Local energies for the Bose–Hubbard model on a graph of eight sites and twelve bonds

The bonds ⟨ij⟩ are 1–2, 1–3, 2–3, 2–4, 3–5, 4–5, 4–6, 4–7, 4–8, 5–6, 5–7, 5–8. N bosons have H = −Σ t(bᵢ†bⱼ + bⱼ†bᵢ) + Σ U nᵢ(nᵢ − 1)/2. Enclose the lowest eigenvalue E₀ for
  (a) N = 2; t = 3 on 1–2, 1–3, 2–3, 2–4, 3–5, 4–5 and 1 elsewhere; U = 1 on sites 2, 3 and −1 elsewhere
  (b) N = 2; t = 1; U = 2

Bounds are rounded outwards (lower ones down, upper ones up). Percentages come from the rounded numbers as printed.

(a) Use the symmetric wavefunction ψ of the N positions, labelled by the sites' occupations. A hop from a site with n bosons then carries a factor n. No off-diagonal element is positive, so by Perron–Frobenius some ground state is nonnegative and has every symmetry. Up to the site permutations (6 7 8), (6 7) and (2 3)(4 5), the amplitudes (with their weights) are ψ₁ on 20000000 (1), ψ₂ on 11000000 (4), ψ₃ on 10010000 (4), ψ₄ on 10000100 (6), ψ₅ on 02000000 (2), ψ₆ on 01100000 (2), ψ₇ on 01010000 (4), ψ₈ on 01001000 (4), ψ₉ on 01000100 (12), ψ₁₀ on 00020000 (2), ψ₁₁ on 00011000 (2), ψ₁₂ on 00010100 (12), ψ₁₃ on 00000200 (3), ψ₁₄ on 00000110 (6). The weight w counts the configurations that share an amplitude, times N!/Π nᵢ!. H is symmetric for the squared norm Σ wψ², and ⟨H⟩ = Σ wψ(Hψ)/Σ wψ². On the amplitudes, H acts as
  (Hψ)₁ = −ψ₁ − 12ψ₂
  (Hψ)₂ = −3ψ₁ − 3ψ₂ − 3ψ₃ − 3ψ₅ − 3ψ₆
  (Hψ)₃ = −3ψ₂ − 3ψ₃ − 3ψ₄ − 3ψ₇ − 3ψ₈
  (Hψ)₄ = −2ψ₃ − 6ψ₉
  (Hψ)₅ = −6ψ₂ + ψ₅ − 6ψ₆ − 6ψ₇
  (Hψ)₆ = −6ψ₂ − 6ψ₅ − 6ψ₈
  (Hψ)₇ = −3ψ₃ − 3ψ₅ − 6ψ₈ − 3ψ₉ − 3ψ₁₀
  (Hψ)₈ = −3ψ₃ − 3ψ₆ − 6ψ₇ − 3ψ₉ − 3ψ₁₁
  (Hψ)₉ = −3ψ₄ − ψ₇ − ψ₈ − 3ψ₉ − 3ψ₁₂
  (Hψ)₁₀ = −6ψ₇ − ψ₁₀ − 6ψ₁₁ − 6ψ₁₂
  (Hψ)₁₁ = −6ψ₈ − 6ψ₁₀ − 6ψ₁₂
  (Hψ)₁₂ = −3ψ₉ − ψ₁₀ − ψ₁₁ − 3ψ₁₂ − ψ₁₃ − 2ψ₁₄
  (Hψ)₁₃ = −4ψ₁₂ − ψ₁₃
  (Hψ)₁₄ = −4ψ₁₂
The row sums are −13, −15, −15, −8, −17, −18, −18, −18, −11, −19, −18, −11, −5, −4, so E₀ ≥ −19 (Gershgorin).

For any positive ψ, the lowest level is a weighted average of the entry-by-entry ratios Hψ/ψ, as the overlap of ψ with that nonnegative ground state shows. So the least ratio is a lower bound (Barta), while ⟨H⟩ is an upper bound. ψ = (4, 5, 4, 2, 6, 6, 5, 5, 2, 5, 5, 2, 1, 1) gives Hψ = (−64, −75, −63, −20, −90, −96, −81, −81, −28, −77, −72, −25, −9, −8), with ratios −16, −15, −15.75, −10, −15, −16, −16.2, −16.2, −14, −15.4, −14.4, −12.5, −9, −8. The least gives E₀ ≥ −81/5 = −16.2, and ⟨H⟩ = (−256 − 1500 − 1008 − 240 − 1080 − 1152 − 1620 − 1620 − 672 − 770 − 720 − 600 − 27 − 48)/(16 + 100 + 64 + 24 + 72 + 72 + 100 + 100 + 48 + 50 + 50 + 48 + 3 + 6) = −3771/251 ≤ −15.0239.

ψ = (12, 14, 11, 3, 17, 18, 14, 14, 4, 13, 12, 4, 2, 2) gives Hψ = (−180, −216, −168, −46, −259, −270, −219, −219, −61, −193, −186, −55, −18, −16), with ratios of about −15, −15.43, −15.27, −15.33, −15.24, −15, −15.64, −15.64, −15.25, −14.85, −15.5, −13.75, −9, −8. The least gives E₀ ≥ −219/14 ≥ −15.6429, and ⟨H⟩ = (−2160 − 12096 − 7392 − 828 − 8806 − 9720 − 12264 − 12264 − 2928 − 5018 − 4464 − 2640 − 108 − 192)/(144 + 784 + 484 + 54 + 578 + 648 + 784 + 784 + 192 + 338 + 288 + 192 + 12 + 24) ≤ −15.2431.

Hence −15.6429 ≤ E₀ ≤ −15.2431, a gap of 2.8% of the trial energy's depth below the best unsymmetrized configuration (at −1). Numerically (uncertified) E₀ ≈ −15.2884, so the lower bound has 89% of the slack.

(b) Now
  (Hψ)₁ = 2ψ₁ − 4ψ₂
  (Hψ)₂ = −ψ₁ − ψ₂ − ψ₃ − ψ₅ − ψ₆
  (Hψ)₃ = −ψ₂ − ψ₃ − 3ψ₄ − ψ₇ − ψ₈
  (Hψ)₄ = −2ψ₃ − 2ψ₉
  (Hψ)₅ = −2ψ₂ + 2ψ₅ − 2ψ₆ − 2ψ₇
  (Hψ)₆ = −2ψ₂ − 2ψ₅ − 2ψ₈
  (Hψ)₇ = −ψ₃ − ψ₅ − 2ψ₈ − 3ψ₉ − ψ₁₀
  (Hψ)₈ = −ψ₃ − ψ₆ − 2ψ₇ − 3ψ₉ − ψ₁₁
  (Hψ)₉ = −ψ₄ − ψ₇ − ψ₈ − ψ₉ − ψ₁₂
  (Hψ)₁₀ = −2ψ₇ + 2ψ₁₀ − 2ψ₁₁ − 6ψ₁₂
  (Hψ)₁₁ = −2ψ₈ − 2ψ₁₀ − 6ψ₁₂
  (Hψ)₁₂ = −ψ₉ − ψ₁₀ − ψ₁₁ − ψ₁₂ − ψ₁₃ − 2ψ₁₄
  (Hψ)₁₃ = −4ψ₁₂ + 2ψ₁₃
  (Hψ)₁₄ = −4ψ₁₂
The row sums are −2, −5, −7, −4, −4, −6, −8, −8, −5, −8, −10, −7, −2, −4, so E₀ ≥ −10.

ψ = (1, 2, 3, 2, 2, 3, 4, 4, 3, 4, 5, 3, 2, 2) gives Hψ = (−6, −11, −19, −12, −14, −16, −26, −28, −16, −28, −34, −21, −8, −12), with ratios of about −6, −5.5, −6.33, −6, −7, −5.33, −6.5, −7, −5.33, −7, −6.8, −7, −4, −6. The least gives E₀ ≥ −7, and ⟨H⟩ = (−6 − 88 − 228 − 144 − 56 − 96 − 416 − 448 − 576 − 224 − 340 − 756 − 48 − 144)/(1 + 16 + 36 + 24 + 8 + 18 + 64 + 64 + 108 + 32 + 50 + 108 + 12 + 24) = −714/113 ≤ −6.3185.

ψ = (3, 5, 9, 6, 7, 8, 13, 14, 8, 16, 20, 12, 6, 8) gives Hψ = (−14, −32, −59, −34, −38, −52, −84, −87, −53, −106, −132, −78, −36, −48), with ratios of about −4.67, −6.4, −6.56, −5.67, −5.43, −6.5, −6.46, −6.21, −6.625, −6.625, −6.6, −6.5, −6, −6. The least gives E₀ ≥ −53/8 = −6.625, and ⟨H⟩ = (−42 − 640 − 2124 − 1224 − 532 − 832 − 4368 − 4872 − 5088 − 3392 − 5280 − 11232 − 648 − 2304)/(9 + 100 + 324 + 216 + 98 + 128 + 676 + 784 + 768 + 512 + 800 + 1728 + 108 + 384) ≤ −6.4171.

Hence −6.625 ≤ E₀ ≤ −6.4171, a gap of 3.2% of the trial energy's depth below the best unsymmetrized configuration (at 0). Numerically E₀ ≈ −6.4280, so the lower bound has 95% of the slack.